22 free fermions in a decomino

· · · A ·
· B C D E
F G H · ·
· I J · ·

A to J are unit squares. Spinless fermions fill the lowest 22 levels λₙ of the continuum −∇² in their union, which has hard walls. Bound each level and the total energy. Which level is sin πx sin πy?

Bounds are rounded outwards (lower ones down, upper ones up). Gaps and percentages come from the printed bounds.

With area 10, the Li–Yau bound on the sum is 2π×22²/10 ≥ 304.1. Cutting the region into rectangles, and freeing each side that isn't entirely wall, lowers every level. A rectangle's levels are π² times the sum of (half-waves/length)² along x and y:

piece | size | hard on | levels/π²
A | 1×1 | left, right, top | 1 + (1/2)² = 5/4; too high: 1 + (3/2)² = 13/4
BC | 2×1 | left, top | (1/4)² + (1/2)² = 5/16; (3/4)² + (1/2)² = 13/16; (5/4)² + (1/2)² = 29/16; (1/4)² + (3/2)² = 37/16; (3/4)² + (3/2)² = 45/16; too high: (7/4)² + (1/2)² = 53/16
D | 1×1 | bottom | 0 + (1/2)² = 1/4; 1 + (1/2)² = 5/4; 0 + (3/2)² = 9/4; too high: 1 + (3/2)² = 13/4
E | 1×1 | right, bottom, top | (1/2)² + 1 = 5/4; too high: (3/2)² + 1 = 13/4
F | 1×1 | left, bottom, top | (1/2)² + 1 = 5/4; too high: (3/2)² + 1 = 13/4
GHIJ | 2×2 | right, bottom | (1/4)² + (1/4)² = 1/8; (1/4)² + (3/4)² = 5/8; (3/4)² + (1/4)² = 5/8; (3/4)² + (3/4)² = 9/8; (1/4)² + (5/4)² = 13/8; (5/4)² + (1/4)² = 13/8; (3/4)² + (5/4)² = 17/8; (5/4)² + (3/4)² = 17/8; (1/4)² + (7/4)² = 25/8; (5/4)² + (5/4)² = 25/8; (7/4)² + (1/4)² = 25/8; too high: (3/4)² + (7/4)² = 29/8

Hard partitions raise every level:

piece | size | levels/π²
A, F | 1×1 | 1 + 1 = 2; too high: 1 + 2² = 5
BCGHIJ | 2×3 | (1/2)² + (1/3)² = 13/36; (1/2)² + (2/3)² = 25/36; 1 + (1/3)² = 10/9; (1/2)² + 1 = 5/4; 1 + (2/3)² = 13/9; 1 + 1 = 2; (1/2)² + (4/3)² = 73/36; (3/2)² + (1/3)² = 85/36; (3/2)² + (2/3)² = 97/36; 1 + (4/3)² = 25/9; (1/2)² + (5/3)² = 109/36; (3/2)² + 1 = 13/4; 1 + (5/3)² = 34/9; (3/2)² + (4/3)² = 145/36; 2² + (1/3)² = 37/9; (1/2)² + 2² = 17/4; too high: 2² + (2/3)² = 40/9
DE | 2×1 | (1/2)² + 1 = 5/4; 1 + 1 = 2; (3/2)² + 1 = 13/4; (1/2)² + 2² = 17/4; too high: 1 + 2² = 5

Crouzeix–Raviart levels μₙ on triangles of diameter at most h give 1/λₙ ≤ 1/μₙ + (0.1893h)² (Liu). This proves λ₂₈ ≥ 45.7, which lets the Lehmann–Goerisch method turn 27 piecewise polynomial Ritz functions into lower bounds. Level by level, there are four lower bounds and two upper ones:

n | ≥ cut | ≥ enclosing 5×4 box | ≥ Liu | ≥ Lehmann | ≤ Ritz | ≤ partitioned
1 | 1.23 | 1.01 | 3.19 | 3.2075 | 3.2076 | 3.57
2 | 2.46 | 2.19 | 6.42 | 6.4640 | 6.4642 | 6.86
3 | 3.08 | 2.86 | 7.98 | 8.0750 | 8.0751 | 10.97
4 | 6.16 | 4.04 | 9.11 | 9.2067 | 9.2068 | 12.34
5 | 6.16 | 4.16 | 12.03 | 12.0959 | 12.0960 | 12.34
6 | 8.01 | 5.94 | 12.76 | 12.8747 | 12.8748 | 14.26
7 | 11.10 | 6.02 | 14.48 | 14.5918 | 14.5919 | 19.74
8 | 12.33 | 6.93 | 14.90 | 15.0134 | 15.0135 | 19.74
9 | 12.33 | 7.13 | 17.16 | 17.2929 | 17.2930 | 19.74
10 | 12.33 | 8.78 | 19.60 | 19.7392 | 19.7393 | 19.74
11 | 12.33 | 9.10 | 19.67 | 19.8599 | 19.8600 | 20.02
12 | 16.03 | 10.26 | 21.58 | 21.8201 | 21.8202 | 23.31
13 | 16.03 | 10.48 | 22.95 | 23.2083 | 23.2084 | 26.60
14 | 17.88 | 11.44 | 26.44 | 26.7620 | 26.7623 | 27.42
15 | 20.97 | 11.86 | 26.74 | 27.0973 | 27.0977 | 29.89
16 | 20.97 | 12.33 | 28.46 | 28.8413 | 28.8416 | 32.08
17 | 22.20 | 13.42 | 29.41 | 29.8057 | 29.8059 | 32.08
18 | 22.82 | 14.82 | 30.09 | 30.5095 | 30.5099 | 37.29
19 | 27.75 | 15.42 | 33.80 | 34.2904 | 34.2915 | 39.76
20 | 30.84 | 15.81 | 35.24 | 35.8254 | 35.8271 | 40.58
21 | 30.84 | 16.18 | 36.05 | 36.7108 | 36.7129 | 41.95
22 | 30.84 | 16.67 | 38.62 | 39.2994 | 39.3033 | 41.95

Below, bracketing sums the cut and partitioned columns, and the finer Liu row and the last row sum theirs. The other rows are separate runs. Rows with a polynomial degree use Lehmann–Goerisch and Ritz, on meshes that are plain or graded towards the re-entrant corners. Liu's totals are compared with the last upper bound.

method | size | total ≥ | total ≤ | gap/upper | time
bracketing | 6 and 4 pieces | 344 | 533 | 35% | –
Liu, h = 0.35 | 444 edges | 399.3 | – | 16% | 70 ms
Liu, h = 0.088 | 7536 edges | 466.6 | – | 1.3% | 1.2 s
degree 2 | 125 functions | no bound, as Ritz value 27 is 49.36 | 504.4 | – | 10 ms
degree 3 | 307 functions | 437 | 476 | 8.2% | 40 ms
degree 3, graded | 817 functions | 461 | 474 | 2.7% | 80 ms
degree 5, graded | 3811 functions | 472.591 | 472.603 | 0.0025% | 0.4 s

The function sin πx sin πy vanishes on every grid line, so 2π² = 19.739… is an exact level. Only the enclosure of λ₁₀ contains it, so it is that level, and simple. It has 10 nodal domains, which is all that Courant's theorem allows.